Choosing N-representability conditions beyond P, Q and G: the valence electrons of TiH⁺ at 3.00 Å

TiH⁺, with its nuclei 3.00 Å apart along z. We keep 4 electrons in 7 atom-centred combinations of ROHF/def2-TZVP orbitals of the triplet, and freeze the other 18. They are 1 = s(Ti), 2 = s(H), 3 = d(Ti), 4 = dyz(Ti), 5 = d′(Ti), 6 = dxz(Ti), 7 = dxy(Ti).

H = Σ h_pq E_pq + ½ Σ (pq|rs)(E_pq E_rs − δ_qr E_ps), where E_pq = a_p†a_q + b_p†b_q, and a and b annihilate up and down electrons. Our bounds are for this finite model, defined by these rounded integrals, with h_pq = h_qp, (pq|rs) = (qp|rs) = (rs|pq) and all others zero. Repulsion integrals under 2 were replaced by their mean field. All energies are in millihartree.
h11 = −1289, h22 = −1211, h33 = −1800, h44 = −1807, h55 = −1747, h66 = −1771, h77 = −1763, h12 = −45, h13 = 35, h15 = −110, h23 = −6, h25 = 16, h35 = −6
(11|11) = 265, (11|22) = 198, (11|33) = 329, (11|44) = 333, (11|55) = 324, (11|66) = 328, (11|77) = 323, (22|22) = 587, (22|33) = 180, (22|44) = 183, (22|55) = 182, (22|66) = 185, (22|77) = 178, (33|33) = 687, (33|44) = 627, (33|55) = 588, (33|66) = 621, (33|77) = 625, (44|44) = 691, (44|55) = 618, (44|66) = 610, (44|77) = 610, (55|55) = 605, (55|66) = 572, (55|77) = 572, (66|66) = 632, (66|77) = 584, (77|77) = 632
(12|12) = 8, (13|13) = 9, (14|14) = 9, (15|15) = 19, (16|16) = 12, (17|17) = 8, (34|34) = 30, (35|35) = 28, (36|36) = 19, (37|37) = 17, (45|45) = 14, (46|46) = 25, (47|47) = 25, (56|56) = 21, (57|57) = 26, (67|67) = 24
(11|12) = 4, (11|13) = −6, (11|15) = 20, (11|23) = 2, (11|25) = −3, (22|12) = −5, (22|13) = −3, (22|15) = 12, (22|23) = −6, (22|25) = 3, (22|35) = −2, (33|12) = −5, (33|13) = −17, (33|15) = 54, (33|23) = 9, (33|25) = −16, (33|35) = 3, (44|12) = −5, (44|13) = −20, (44|15) = 62, (44|23) = 8, (44|25) = −17, (44|35) = 6, (55|12) = −4, (55|13) = −19, (55|15) = 57, (55|23) = 7, (55|25) = −16, (55|35) = 6, (66|12) = −4, (66|13) = −18, (66|15) = 58, (66|23) = 8, (66|25) = −15, (66|35) = −10, (77|12) = −5, (77|13) = −14, (77|15) = 48, (77|23) = 7, (77|25) = −15, (77|35) = 14
(13|15) = −4, (13|35) = 3, (14|34) = −5, (14|67) = 4, (15|25) = −3, (15|35) = −4, (16|36) = 3, (16|47) = 5, (16|56) = 6, (34|67) = −13, (36|47) = 8, (36|56) = 7, (37|46) = 6, (37|57) = −6, (46|57) = −12, (47|56) = 10

How cheaply can we bound the energy E of the lowest triplet to within 0.5? The variational 2-RDM (two-electron reduced density matrix) lower bound, or bootstrap, is a semidefinite program. Its unknowns are the one- and two-body moments (expectation values), and it minimizes ⟨H⟩ under conditions that the true state meets. The moments that it finds, the minimizer, need not be those of any state. They can be taken real, and averaged over spin rotations and the changes of orbitals' signs that leave H unchanged. For an open shell, averaging over rotations makes the program smaller but the bound weaker. We start with the sum rules ⟨N⟩ = 4, ⟨E_pq N⟩ = 4⟨E_pq⟩ and ⟨S²⟩ = 2, and with ⟨O†O⟩ ≥ 0 for every O that removes two electrons (the P condition), adds two (Q) or moves one (G). At each step we try further conditions, going on to larger ones, up to a limit, if none gains much. We shortlist them by their results, and from that list keep the cheapest that meets the target, or else the cheapest that gains at least nine tenths as much as the best.

For orbital 1, say, α1 = a1†a1, β1 = b1†b1, α1′ = 1 − α1, n1 = E11, q1 = n1 − 1, S1 is its spin, and s1 projects on single occupation. A configuration lists the number of electrons in each orbital. The upper bound comes from a trial state, here the lowest triplet eigenvector, at −4340.80. Its main configurations, with their weights rounded down, are 1111000 84.4%, 0211000 10.4%, 2011000 3.4%, 0111100 0.81%, 1100011 0.47%, 0110011 0.06%. Numbers are computed in floating point unless they are called proved. Proved bounds are rounded outwards. Unproved energies and gains can be off by 1 in their last digit, as we round them so that they add up. Working uses the printed numbers, an expectation value given without working uses the unrounded moments, and a 0 may be a small number rounded.

Step 1. P, Q and G give −4355.56, which leaves a gap of 14.76. We show a few of the moments, rounded, in units of 10⁻³. We mostly pick ones that differ a lot from the trial state's, or that a test below depends on.
moment | meaning | trial state | minimizer
q1 | excess electrons in s(Ti) | −80 | −428
s2 | s(H) singly occupied | 858 | 885
s4 | dyz(Ti) singly occupied | 994 | 590
q1q2 | excess electrons in s(Ti) times excess electrons in s(H) | −140 | −161
S2·S5 | spin correlation of s(H) and d′(Ti) | −4 | −247
E53 | an electron from d(Ti) to d′(Ti) | 3 | 39
E21n2 | an electron from s(Ti) to s(H), times electrons in s(H) | 405 | 266
Against the trial state, the minimizer changes the terms of H that move no electrons by −11.3. Among the others, it saves most on moving an electron from d(Ti) to d′(Ti) (−8.0), then two electrons from dyz(Ti) and d′(Ti) to dxz(Ti) and dxy(Ti) (−4.1), then an electron from s(H) to d′(Ti) (−4.0).

To find the numbered tests, we scan thousands of simple inequalities at the minimizer, and pick a few that it breaks, favouring short ones with a large estimated gain. For contrast, we sometimes add one that it meets.

Erdahl's T1 condition is ⟨O†O + OO†⟩ ≥ 0 for any sum O of products of three annihilators. The three-body terms cancel.
(1) This tests the amplitude for moving an electron from s(Ti) to s(H) with the T1 operators u = a1a2b2 and v = a1b1a2, writing (u,v) for ⟨u†v + vu†⟩.
(u,u) = ⟨α1α2β2 + α1′α2′β2′⟩ = ⟨1 − α1 − α2 − β2 + α1α2 + α1β2 + α2β2⟩ = 1000 − 286 − 522 − 522 + 2 + 225 + 80 = −23, which is already impossible
(v,v) = ⟨α1β1α2 + α1′β1′α2′⟩ = ⟨1 − α1 − β1 − α2 + α1β1 + α1α2 + β1α2⟩ = 1000 − 286 − 286 − 522 + 2 + 2 + 225 = 135
(u,v) = ⟨b2†b1 − b2†b1α1 − b2†b1α2⟩ = 224 − 13 − 133 = 78
For O = 3u − v, (O,O) = 9(−23) + 135 − 6(78) = −540, which is impossible. The trial state gives 10.9.

(2) X = −q1 − q2, or 2 less the electrons in s(Ti) and s(H), takes integer values, so X² ≥ X.
⟨X⟩ = ⟨−q1 − q2⟩ = −(−428) − 44 = 384
⟨X²⟩ = ⟨2 − s1 − s2 + 2 q1q2⟩ = 2000 − 568 − 885 + 2(−161) = 225
⟨½X(X − 1)⟩ = ½(225) − ½(384) = −79.5, which is impossible. The trial state gives 0.4.

T2 is like T1, but for products of a creator followed by two annihilators. T2′ extends T2 by letting each of its two squares add its own single annihilators, on any of the same orbitals, to O. Braces limit O to some orbitals. Three sets in braces give the orbitals for each of O's three factors. Doublet or quartet limits O to that spin.
A condition's cost is its number of Lagrange multipliers: one for an equation or inequality, and r(r + 1)/2 for each spin block with r rows, which makes 3724 for P, Q and G. Its least eigenvalue is that of its matrix at the current minimizer, in the moments' units, with a row for each distinct product of operators. Its gain is the rise in the bound when we add it and solve again.
To search for good orbitals for a type of condition, we estimate the gains of many choices, solve with up to three of the most promising, and list the best. Other candidates may just take the orbitals of a numbered test. In all we solve with 10 conditions, and list 8.
condition | cost | least eigenvalue | gain
(1) alone | 1 | – | 7.90
(2) alone | 1 | – | 7.08
T1 on {1,2} | 3 | −55 | 9.39
doublet T2 on {5}†{2}{1,2} | 6 | −59 | 0.68
quartet T1 on {1,2,3,4,5} | 55 | 35 | 0.00
T2′ on {1,5}†{2}{1,2,5} | 146 | −62 | 0.85
T1 on {1,2,3,5} | 220 | −61 | 10.90
quartet T2 on {1,2,3,5} | 300 | −33 | 0.48
We keep T1 on {1,2,3,5}, and the gap falls to 3.86.

Step 2. The unit is now 10⁻⁴.
moment | meaning | trial state | minimizer
q4 | excess electrons in dyz(Ti) | −62 | −1838
s1 | s(Ti) singly occupied | 8505 | 7961
s4 | dyz(Ti) singly occupied | 9938 | 8146
q1q3 | excess electrons in s(Ti) times excess electrons in d(Ti) | 3 | 905
E53 | an electron from d(Ti) to d′(Ti) | 34 | 325

(3) W = 5 S1·S2 − 3 S1·S4 vanishes unless s(Ti) has an unpaired electron. If only orbital 2 has one too, W ≥ −15/4, and if only 4 has, W ≥ −¾. If both have, W is ½ in the quartet and −4 or 3 in the doublets. So W ≥ −4 s1.
⟨4 s1 + 5 S1·S2 − 3 S1·S4⟩ = 4(7961) + 5(−5723) − 3(1411) = −1004, which is impossible. The trial state gives 1341. Mixing in 1004/2345 ≈ 43% of the trial state would repair it, so alone it can close at most that much of the gap.

(4) X = q1 + q2 − q3 takes integer values, so X² ≥ X.
⟨X⟩ = ⟨q1 + q2 − q3⟩ = −1430 + 660 − (−1730) = 960
⟨X²⟩ = ⟨3 − s1 − s2 − s3 + 2 q1q2 − 2 q1q3 − 2 q2q3⟩ = 30000 − 7961 − 8654 − 8254 + 2(−1311) − 2(905) − 2(37) = 625
⟨½X(X − 1)⟩ = ½(625) − ½(960) = −167.5, which is impossible. The trial state gives 112. So alone it can close at most 167.5/279.5 ≈ 60% of the gap.

(5) Let T = S4 + S6, the spin of dyz(Ti) and dxz(Ti), and R = S − T. They must couple to spin 1, so T·S = ½(S² + T² − R²) is 0 if T² = 0, and otherwise has these ranges: T² = ¾, −½ to 1; T² = 2, −1 to 2. So 2 + 4 T² − 5 T·S ≥ 0.
⟨T²⟩ = ⟨¾ s4 + ¾ s6 + 2 S4·S6⟩ = ¾(8146) + ¾(1617) + 2(92) ≈ 7506
⟨T·R⟩ = ⟨S1·S4 + S2·S4 + S3·S4 + S4·S5 + S4·S7 + S1·S6 + S2·S6 + S3·S6 + S5·S6 + S6·S7⟩ = 1411 + (−1529) + 1850 + 56 + 22 + 197 + (−206) + 55 + 232 + 233 = 2321
With T·S = T² + T·R, ⟨2 + 4 T² − 5 T·S⟩ = ⟨2 − T² − 5 T·R⟩ = 20000 − 7506 − 5(2321) = 889, so it holds. The trial state gives 1918.

We can ask that a few orbitals have a positive reduced density matrix, with only the electron numbers and spins that the other orbitals can complete. Its higher moments are new unknowns, shared with any other condition on those orbitals. A density matrix has a row for each allowed state. Higher moments are chosen to make the least eigenvalue as large as possible, even where kept conditions share them.
We solve with 13 conditions, and list 9.
condition | cost | least eigenvalue | gain
(4) alone | 1 | – | 0.05
(3) alone | 1 | – | 0.09
T1 on {1,2} | 3 | 5.7 | 0.00
density matrix of {1,2,4} | 77 | −50 | 0.53
(4) for every choice of orbitals | 105 | – | 0.06
T2 on {3,4}†{1,2}{1,2,5} | 157 | −443 | 0.80
quartet T1 on {1,2,3,4,5,6} | 210 | 77 | 0.00
T1 on {1,2}{2,5,6}{1,3,5,6} | 480 | −19 | 0.02
T2′ on {1,3,4}†{1,2}{1,2,4} | 573 | −373 | 0.72
The last addition has cut the gain of T1 on {1,2} from 9.39 to 0.00. We keep T2 on {3,4}†{1,2}{1,2,5}, and the gap falls to 3.06.

Step 3.
moment | meaning | trial state | minimizer
q4 | excess electrons in dyz(Ti) | −62 | −1688
s4 | dyz(Ti) singly occupied | 9938 | 8296
E52 | an electron from s(H) to d′(Ti) | −173 | 628
E21n2 | an electron from s(Ti) to s(H), times electrons in s(H) | 4049 | 3877
E21n6 | an electron from s(Ti) to s(H), times electrons in dxz(Ti) | 38 | −394

(6) This tests the amplitude for moving an electron from s(Ti) to s(H) with the T1 operators u = a2b2a6, v = a1b2a6 and w = b1a2a6.
(u,u) = ⟨α2β2α6 + α2′β2′α6′⟩ = ⟨1 − α2 − β2 − α6 + α2β2 + α2α6 + β2α6⟩ = 314
(v,v) = ⟨α1β2α6 + α1′β2′α6′⟩ = ⟨1 − α1 − β2 − α6 + α1β2 + α1α6 + β2α6⟩ = 4152
(w,w) = ⟨β1α2α6 + β1′α2′α6′⟩ = ⟨1 − β1 − α2 − α6 + β1α2 + β1α6 + α2α6⟩ = 3871
(u,v) = ⟨−a2†a1 + a2†a1β2 + a2†a1α6⟩ = −1276
(u,w) = ⟨b2†b1 − b2†b1α2 − b2†b1α6⟩ = 1205
(v,w) = ⟨−a1†b2†b1a2⟩ = −3654
For O = 7u + v − w, (O,O) = 49(314) + 4152 + 3871 + 14(−1276) − 14(1205) − 2(−3654) = −4017, which is impossible. The trial state gives 971.

We solve with 17 conditions, and list 11.
condition | cost | least eigenvalue | gain
T1 on {6}{1,2}{2,5} | 34 | −91 | 0.05
density matrix of {1,2,6} | 77 | −32 | 0.09
density matrices of {1,2,3}, {1,2,5} and {1,2,6} | 231 | −41 | 0.44
doublet T2 on {1,3,5}†{1,2}{1,2,3} | 300 | −254 | 0.29
density matrices of {1,2,3}, {1,2,4}, {1,2,5} and {1,2,6} | 308 | −41 | 0.59
T2 on {1,3,5}†{1,2}{1,2,3} | 345 | −254 | 0.30
quartet T2 on {1,2,3,4,5}†{1,4,5}{2,4,5} | 465 | −122 | 0.20
T2′ on {1,3,4}†{1,2}{1,2,4} | 573 | −150 | 0.14
T1 on {1,2,3,5,6} | 875 | −122 | 0.08
quartet T2 on {1,2,3,4,5} | 1275 | −162 | 0.57
T2 on {1,3,4,5}†{1,2}{1,2,3,4} | 1386 | −289 | 0.80
We keep T2 on {1,3,4,5}†{1,2}{1,2,3,4}, and the gap falls to 2.26.

Step 4.
moment | meaning | trial state | minimizer
n6 | electrons in dxz(Ti) | 63 | 1551
q4 | excess electrons in dyz(Ti) | −62 | −1664
s4 | dyz(Ti) singly occupied | 9938 | 8326
E52 | an electron from s(H) to d′(Ti) | −173 | 687
E53 | an electron from d(Ti) to d′(Ti) | 34 | 537
Against the trial state, the minimizer changes the terms of H that move no electrons by +2.89. Among the others, it saves most on moving an electron from d(Ti) to d′(Ti) (−2.89), then an electron from s(H) to d′(Ti) (−2.61), then two electrons from s(Ti) and dyz(Ti) to dxz(Ti) and dxy(Ti) (−1.03).

We solve with 15 conditions, and list 9.
condition | cost | least eigenvalue | gain
quartet T2 on {1,2,3,5} | 300 | −4.3 | 0.00
density matrices of {1,2,3}, {1,2,4}, {1,2,5} and {1,2,6} | 308 | −6.4 | 0.12
quartet T1 | 630 | 279 | 0.00
density matrices of {1,2,3,4} and {1,2,3,5} | 854 | −6.2 | 1.22
T2′ on {1,2,3,5,6}†{7}{3,5,6} | 1023 | −89 | 0.08
T2 on {4,7}†{1,2,3,5}{1,2,3,5,6} | 1386 | −129 | 0.08
T1 on {1,5}{1,2,3,4,6}{2,3,4,5,6} | 1411 | −2.5 | 0.03
T1 on {1,2,3,4,5,6} | 2695 | −7.3 | 0.04
T2 on {4,6,7}†{2,6,7}{1,2,3,5,7} | 3747 | −103 | 0.06
We keep the density matrices of {1,2,3,4} and {1,2,3,5}, and the gap falls to 1.04.

Step 5.
moment | meaning | trial state | minimizer
n6 | electrons in dxz(Ti) | 63 | 1226
q3 | excess electrons in d(Ti) | −58 | −1184
s3 | d(Ti) singly occupied | 9933 | 8807
E52 | an electron from s(H) to d′(Ti) | −173 | 438
E53 | an electron from d(Ti) to d′(Ti) | 34 | 530

We solve with 13 conditions, and list 8.
condition | cost | least eigenvalue | gain
density matrices of {1,2,6}, {1,2,7}, {1,3,6} and {1,3,7} | 308 | −1.2 | 0.04
density matrix of {1,2,4,5} | 427 | −3.9 | 0.19
doublet T2 on {4,6}†{1,2,5}{2,3,5,7} | 820 | −88 | 0.11
T2′ on {4,6}†{1,2,3}{1,2,7} | 898 | −74 | 0.04
all of T1 | 6958 | −2.6 | 0.03
T2′ on {3,4,5,6,7}†{1,3,7}{2,3,6,7} | 7590 | −68 | 0.17
quartet T2 | 10878 | −12 | 0.01
T2′ on {1,2,3,4,5,6,7}†{1,3,4,5,6,7}{1,3,4,5,6,7} | 41076 | −179 | 0.63
We keep T2′ on {1,2,3,4,5,6,7}†{1,3,4,5,6,7}{1,3,4,5,6,7}, and the gap falls to 0.41.

These five additions cost 43693, and meet the target. Leaving out each addition in turn would lose 0.00, 0.06, 0.00, 1.05 and 0.63. So T2 on {1,3,4,5}†{1,2}{1,2,3,4}, the costliest that the target can spare, could now be dropped, which would save 1386 and leave a gap of 0.41. For comparison, P, Q and G would leave 3.80 with all of T1 at a cost of 6958, or 4.21 with all of T2′ at a cost of 74781.

For the member of the multiplet with Sz = S, which S₊ annihilates, instead of the average over rotations, P, Q and G alone would cost 10675 and leave an energy gap of 6.43.

For the conditions that we kept, the Lagrange multipliers write H as a constant plus terms with nonnegative expectation values (a sum-of-squares certificate, too long to print). Rounding them and the trial state, checking in exact arithmetic and rounding the result outwards proves −4341.21 ≤ E ≤ −4340.79.
Evaluating the certificate in the trial state shows where the remaining gap is, rounded so as to add up: 0.08 in P, 0.01 in Q, 0.02 in G, 0.04 in T2 on {3,4}†{1,2}{1,2,5}, 0.11 in the density matrices of {1,2,3,4} and {1,2,3,5} and 0.15 in T2′ on {1,2,3,4,5,6,7}†{1,3,4,5,6,7}{1,3,4,5,6,7}. The other conditions have under 0.01 each.